A particle in a polyomino of 16 squares

· · · A · · ·
· · · B C · ·
· D E F G · ·
H I J K L M N
· O P · · · ·

A to P are unit squares. Bound the lowest eigenvalue λ of the continuum −∇² in the lettered region, with ψ = 0 on its walls. Is the five-point finite-difference eigenvalue a bound here?

Bounds are rounded outwards (lower ones down, upper ones up). Gaps and percentages come from the printed bounds.

Enlarging the region lowers λ, so the enclosing 7×5 box gives λ ≥ π²(1/49 + 1/25) ≥ 0.5962. Rounding it into a disc of the same area 16 also lowers it (Faber–Krahn), so λ ≥ 2.4048²π/16 ≥ 1.135. Along a wall-to-wall chord of length ℓ, the kinetic energy is at least π²/ℓ² per unit probability. Summed over the axis-parallel chords through a point, 1/ℓ² is 1/49 + 1/16 = 65/784 in K; 1/16 + 1/16 = 1/8 in F; 1/49 + 1/9 = 58/441 in I, J and L; 1/16 + 1/9 = 25/144 in D, E and G; 1/16 + 1/4 = 5/16 in B; 1/9 + 1/4 = 13/36 in C, O and P; and no less in A, H, M and N. So λ ≥ 65π²/784 ≥ 0.8182.

The inscribed 4×2 rectangle DEFGIJKL gives λ ≤ 5π²/16 ≤ 3.085. A better trial state mixes the normalized ground states of four rectangles, each extended by zero: u₁ on DEFGIJKL (4×2, level 3.085), u₂ on BCFGKL (2×3, level 3.565), u₃ on DEIJOP (2×3, level 3.565) and u₄ on HIJKLMN (7×1, level 10.08). Where they overlap, (∫uᵢuⱼ, ∫∇uᵢ·∇uⱼ) is (0.486, 0.834) for u₁u₂ and u₁u₃; (0.521, 1.40) for u₁u₄; (0.233, 0.303) for u₂u₄; (0.373, 0.486) for u₃u₄. These are rounded to the safe side, and ψ = 10u₁ + 5u₂ + 5u₃ + u₄ has ∫ψ² ≥ 264.68 and ∫|∇ψ|² ≤ 699.52, so λ ≤ 2.643.

Hersch's method gives each shared edge its own number p, and adds p∫ψ² over that edge to the energy on one side and −p∫ψ² on the other, which changes nothing in total. Each square then separates into intervals with these Robin coefficients at their ends (∞ at walls), and λ is at least the lowest square's level. The table gives each interval's two coefficients and its ground state, with rounded constants and coordinates measured within the square, and adds up the exact levels, each rounded down.

square | x ends: ground state | y ends: ground state | level ≥
A | (∞, ∞): sin(πx) | (−2.82, ∞): sinh(2.80(1−y)) | 9.869 − 7.836 = 2.033
B | (∞, 0.66): sin(1.90x) | (−1.35, 2.82): sinh(1.27(1−y) + 0.49) | 3.626 − 1.619 = 2.007
C | (−0.66, ∞): sin(0.976(1−x)) | (−0.62, ∞): sin(1.03(1−y)) | 0.953 + 1.057 = 2.010
D | (∞, −0.54): sin(1.12x) | (−0.73, ∞): sin(0.876(1−y)) | 1.259 + 0.767 = 2.026
E | (0.54, −0.41): sinh(0.296x + 0.62) | (−0.18, ∞): sin(1.45(1−y)) | −0.088 + 2.093 = 2.005
F | (0.41, 0.57): cos(0.949x − 0.41) | (0.16, 1.35): cos(1.06y − 0.15) | 0.900 + 1.116 = 2.016
G | (−0.57, ∞): sin(1.09(1−x)) | (0.29, 0.62): cos(0.908y − 0.31) | 1.184 + 0.824 = 2.008
H | (∞, −2.82): sinh(2.80x) | (∞, ∞): sin(πy) | −7.836 + 9.869 = 2.033
I | (2.82, −0.47): sin(0.751x + 0.26) | (0.92, 0.73): cos(1.20y − 0.65) | 0.564 + 1.440 = 2.004
J | (0.47, 0.48): cos(0.938x − 0.46) | (1.33, 0.18): cos(1.06y − 0.90) | 0.879 + 1.131 = 2.010
K | (−0.48, 0.66): sinh(0.359(1−x) + 0.61) | (∞, −0.16): sin(1.46y) | −0.130 + 2.136 = 2.006
L | (−0.66, 2.8): sin(0.412(1−x) + 0.15) | (∞, −0.29): sin(1.36y) | 0.169 + 1.851 = 2.020
M | (−2.8, 2.82): sinh(2.80(1−x) + 2.8) | (∞, ∞): sin(πy) | −7.840 + 9.869 = 2.029
N | (−2.82, ∞): sinh(2.80(1−x)) | (∞, ∞): sin(πy) | −7.836 + 9.869 = 2.033
O | (∞, −0.32): sin(1.34x) | (∞, −0.92): sin(0.486y) | 1.783 + 0.236 = 2.019
P | (0.32, ∞): sin(1.75(1−x)) | (∞, −1.33): sinh(1.03y) | 3.067 − 1.058 = 2.009

Hence λ ≥ 2.004, set by I. Subdividing tightens this. Each row below uses the optimal p on its grid for the lower bound, and Rayleigh–Ritz with piecewise biquadratic functions for the upper one. Graded parts grow as 1:3:5:… from both ends.

parts per side | numbers p | functions | lower | upper | gap/upper | time
1 | 20 | 41 | 2.011 | 2.243 | 10% | 7 ms
2 equal | 104 | 209 | 2.100 | 2.220 | 5.4% | 20 ms
4 equal | 464 | 929 | 2.155 | 2.210 | 2.5% | 50 ms
8 equal | 1952 | 3905 | 2.182 | 2.207 | 1.1% | 0.2 s
8 graded | 1952 | 3905 | 2.191 | 2.205 | 0.63% | 0.3 s
16 graded | 8000 | 16001 | 2.2002 | 2.2039 | 0.17% | 1.0 s

The certificate's 2.004 closes 81% of the gap between Faber–Krahn's 1.135 and the upper bound 2.2039.

On a box, the five-point Laplacian always underestimates λ. On this region it gives, in floating point:

spacing | inner points | eigenvalue | verdict
1/2 | 41 | 2.2926 | too high
1/3 | 109 | 2.2678 | too high
1/4 | 209 | 2.2517 | too high
1/6 | 505 | 2.2343 | too high
1/8 | 929 | 2.2255 | too high
1/12 | 2161 | 2.2170 | too high
1/16 | 3905 | 2.2130 | too high
1/24 | 8929 | 2.2093 | too high

So it is not a lower bound here.